Dicke model of 20 + 10 qubits

Qubits with Pauli matrices X, Y, Z form groups of N = 20 and 10, and Σₛ sums over group s. They couple to an untruncated mode through q = a + a† and yₛ = ΣₛXᵢ/√Nₛ. In units of a's quantum,
H = a†a + Σ₁Zᵢ + 2Σ₂Zᵢ + 0.3qy₁ + 0.3qy₂.
Enclose the ground energy E over all spin sectors, and ⟨q²⟩.

Bounds and percentage ranges are rounded outwards (lower ends down, upper ends up), and product states' energies are rounded up. Gaps and percentage errors come from the printed numbers.

With |A|² = A†A, a†a = |a − a†|²/4 + q²/4 − 1/2, so the commuting coordinates x = (q, y₁, y₂) have the potential xᵀKx/4, with K = [1, 0.6, 0.6; 0.6, 0, 0; 0.6, 0, 0]. The qubits' splittings are Δ = 2, 4. If each group were an oscillator (Holstein–Primakoff), the squared frequencies would be the eigenvalues of diag(1, 2, 4)(K + diag(0, 2, 4)), so z³ − 21z² + 81.84z − 46.72 = 0 and z ≈ 0.689, 4.22, 16.1. The unrounded roots estimate E as (Σ√z − 7)/2 − 40 ≈ −40.052527. A product state with ⟨X⟩ = 0, 0, and each mode in its best Gaussian state, gives E ≤ −40.000000. Ritz's method on 5456 permutation-symmetric states about it gives E ≤ −40.052417, a gain of C ≈ 0.0524.

From below, subtract |A|²/4 for one operator A on each mode and each qubit, as if the ground state were a Gaussian in x.
For a: A = (a − a†) + 0.924q + 0.208y₁ + 0.122y₂. Its commutator leaves (0.924 − 1)/2 = −0.038.
For a qubit of group 1: A = −icY + 1.416(X − y₁/√20) + (0.293q + 1.4y₁ − 0.006y₂)/√20. Its own X has the weight 1.416 + (1.4 − 1.416)/20 = 1.4152, so c = 2/1.4152 ≈ 1.4132278 makes the commutator supply Z. In the sum over the group, Σ(X − y/√N)² = N − y² and its cross terms cancel, so the group costs 20(c² + 1.416²)/4 ≤ 20.011345.
For a qubit of group 2: A = −icY + 2.002(X − y₂/√10) + (0.245q − 0.009y₁ + 1.997y₂)/√10. Its own X has the weight 2.002 + (1.997 − 2.002)/10 = 2.0015, so c = 4/2.0015 ≈ 1.9985011, and the cost is 10(c² + 2.002²)/4 ≤ 20.005027.
Let W's rows be the linear forms in x that end each A. What is left of K is
K + diag(0, 1.416², 2.002²) − WᵀW = [0.00035, −0.000187, −0.000235; −0.000187, 0.001711, 0.000997; −0.000235, 0.000997, 0.005075].
That is positive semidefinite, with the nonzero pivots 3.5e-4, 0.0016, 0.0044, so E ≥ −0.038 − 20.011345 − 20.005027 = −40.054372.

With more digits, and with parts of W left out:
restriction | lower bound | gap/C | time
no x in the mode's A (adiabatic) | −40.501 | 8.6 | 9 ms
W diagonal | −40.767 | 14 | 8 ms
no q in the qubits' A | −40.193 | 2.7 | 9 ms
no y in the mode's A | −40.073 | 0.39 | 8 ms
no restriction | −40.052466 | 9.4e-4 | 8 ms
The oscillator estimate is too low by 0.11% to 0.21% of C.

Re-optimized squares give H + 0.01q² ≥ −40.041068 and H − 0.01q² ≥ −40.064179. Subtracting E ≤ −40.052417 and dividing shows 1.1349 ≤ ⟨q²⟩ ≤ 1.1762 in the ground state, where a's vacuum has 1.

With one thing changed, and C taken afresh in each row:
change | product state's ⟨X⟩ | its energy | oscillator estimate | E | gap/C
mode–qubit couplings × 0.25 | 0, 0 | −40.0000000 | −40.0030153 | [−40.0030162, −40.0030149] | 4.3e-4
× 0.5 | 0, 0 | −40.0000000 | −40.0122508 | [−40.0122491, −40.0122457] | 2.8e-4
× 0.75 | 0, 0 | −40.000000 | −40.028332 | [−40.028317, −40.028302] | 5.3e-4
× 1.5 | 0, 0 | −40.00000 | −40.13805 | [−40.13744, −40.13688] | 0.0041
× 2 | 0.409, 0.303 | −40.107 | unstable | [−40.484, −40.413] | 0.23
each N × 4 | 0, 0 | −160.000000 | −160.052527 | [−160.052516, −160.052499] | 3.2e-4
each N × 20 | 0, 0 | −800.0000000 | −800.0525267 | [−800.0525257, −800.0525212] | 8.6e-5